The 2pπ level of NC¹²⁺ at R = 1.5 bohr

An electron in ℝ³ has H = −½Δ − 7/r_A − 6/r_B in atomic units, with A and B fixed 1.5 apart. In ξ = (r_A+r_B)/1.5 and η = (r_B−r_A)/1.5, 2pπ has axial angular momentum m = 1, no node in ξ and no node in η. We enclose the 2pπ eigenvalue E.

Bounds are rounded outwards (lower ones down, upper ones up). Gaps and percentages come from the printed numbers, unless stated otherwise.

At R = 0 the level is the 2p state of charge 13, at −169/8. At large R, 2pπ becomes A's n = 2 parabolic state with n₁ = 0, n₂ = 0, at −49/8.

With E = −(8/9)p², 2r_Ar_B(H−E) splits into
X = −∂(ξ²−1)∂ + 1/(ξ²−1) + p²(ξ²−1) − 19.5ξ on ξ > 1 and Y = −∂(1−η²)∂ + 1/(1−η²) + p²(1−η²) − 1.5η on |η| < 1.
Let α be X's lowest eigenvalue, and β Y's lowest. Both grow with p, and they cancel at the p of 2pπ. So any p and λ with α ≥ λ ≥ −β prove E ≥ −(8/9)p², and the reverse inequalities prove the reverse.

For a lower bound take p = 3.4 and λ = −10, and put ν = 19.5/2p = 195/68 and x = 6.8(ξ−1). Expand in Laguerre functions, f = √x e^(−x/2) Σ cₖLₖ⁽¹⁾(x), whose squared norms go as the binomials C(k+1,1). X is the diagonal 13.6(k+1) − ν(ν−1) − 19.5, plus D†D with D = x d/dx + x/2 − 127/68, minus 3.4/(x+13.6). D†D is a sum of squares that link neighbouring k. The last term is −1/4 plus more squares, since f²x/(x+13.6) is the minimum of (f−d)² + xd²/13.6 over a second series d with coefficients dₖ. Dropping the squares that reach k ≥ 2 can only lower X + 10. It leaves a diagonal tail ≥ 25.6 and this form, exact in the proof and rounded here:
−1.506c₀² + 24.19c₁² + (1.368c₀ + 2c₁)² + 0.25(c₀ − d₀)² + 0.5(c₁ − d₁)² + 0.03676(d₀ − d₁)².
Gaussian elimination, here and below on the exact form, gives the pivots 0.287 (d₀), 0.397 (c₀), 0.529 (d₁), 9.68 (c₁). Each negative one counts an eigenvalue under λ, and with no negative pivot, α ≥ −10.

On series Σ (2l+1)uₗPₗ⁽¹⁾(η) of associated Legendre functions, Y − 10 has the form Σ C(l+1,2)[(2l+1)(l²+l−11.5)uₗ² + 1.5(l+2)(uₗ−uₗ₊₁)² + 11.56(l+2)(l+3)(uₗ−uₗ₊₂)²/(2l+3)]. Dropping the squares that reach l ≥ 7 leaves a tail ≥ 44.5 and this symmetric 6×6 band matrix:
l | diagonal | to l+1 | to l+2 | pivot
1 | 3.744 | −4.5 | −27.74 | 3.74
2 | 39.09 | −18 | −99.09 | 33.7
3 | 342.9 | −45 | −231.2 | 59.1
4 | 1440 | −90 | −441.4 | 498
5 | 3531 | −157.5 | – | 1150
6 | 8925 | – | – | 7803
With no negative pivot, β ≥ 10 and E ≥ −(8/9)(3.4)² ≥ −10.28.

For an upper bound keep every square, but set the coefficients with k ≥ 2 or l ≥ 7 to zero, which can only raise α and β. At p = 3.37, λ = −10 and ν = 975/337, X + 10 gives
−1.747c₀² + 23.47c₁² + (1.393c₀ + 2c₁)² + 2(0.3932c₁)² + 0.25(c₀ − d₀)² + 0.5(c₁ − d₁)² + 0.03709(d₀ − d₁)² + 0.1113d₁²,
which is about −1.6 at (d₀, c₀, d₁, c₁) = (6, 8, 0, −1), so α < −10. Y − 10 gives Σ C(l+1,2)[(2l+1)(l²+l−11.5)uₗ² + 1.5(l+2)(uₗ−uₗ₊₁)² + 11.3569(l+2)(l+3)(uₗ−uₗ₊₂)²/(2l+3)], which is about −12 at (u₁, u₂, u₃, u₄, u₅, u₆) = (33, 7, 3, 1, 0, 0). So β < 10 and E < −10.09.

Keeping N Laguerre and L Legendre terms, and tuning p, gives these bounds on E. The spreads are the distances between the two bounds on α, and on β, at the true p.
N | L | α spread | β spread | lower | upper | gap/(−E) | time
0 | 0 | – | – | −24.3 | none | – | 5 ms
2 | 2 | 0.003 | 9 | −21.4 | −9.6 | 116% | 8 ms
2 | 4 | 0.003 | 1 | −10.96 | −10.16 | 7.9% | 6 ms
2 | 6 | 0.003 | 0.007 | −10.1859 | −10.1798 | 0.060% | 7 ms
3 | 8 | 6×10⁻⁶ | 2×10⁻⁵ | −10.180338 | −10.180322 | 0.00016% | 7 ms
4 | 10 | 7×10⁻⁸ | 2×10⁻⁸ | −10.180323864 | −10.180323808 | 5.5×10⁻⁷% | 7 ms
The first row, with no squares, solves 4p + 9.75/p − 95.0625/p² = 19.25. With long cuts but one whole group of squares omitted, the bound is −21.4 without p²(1−η²) (110% too low), −11.03 without D†D (8.3% too low), −10.83 without 1.5(1−η) (6.4% too low) and −10.202 without the differences of the dₖ (0.21% too low).

Uncertified, the eigenfunctions of X and Y for 2pπ have ⟨ξ⟩ = 1.358, ⟨ξ²⟩ = 1.905, ⟨η⟩ = 0.451 and ⟨η²⟩ = 0.400. So ⟨1/r_A⟩ = (4/3)(1.358 + 0.451)/(1.905 − 0.400) = 1.60, ⟨1/r_B⟩ = (4/3)(1.358 − 0.451)/(1.905 − 0.400) = 0.804. Their unrounded values give ⟨−½Δ⟩ = 5.86 and, by the virial theorem, dE/dR = 2.9.

Changing the number of ξ nodes from 0, cuts that reach a gap of 0.01% before rounding give:
level | ξ, η nodes | p | N | L | E
2pπ | 0, 0 | 3.4 | 3 | 7 | [−10.181, −10.180]
3pπ | 1, 0 | 2.5 | 4 | 6 | [−5.5855, −5.5853]
4pπ | 2, 0 | 2.0 | 5 | 5 | [−3.5448, −3.5446]
5pπ | 3, 0 | 1.7 | 6 | 5 | [−2.4475, −2.4473]
6pπ | 4, 0 | 1.4 | 9 | 5 | [−1.7899, −1.7898]
Written as −169/(2(n−δ)²), their midpoints have the quantum defects δ ≈ −0.881, −0.890, −0.882, −0.876 and −0.871.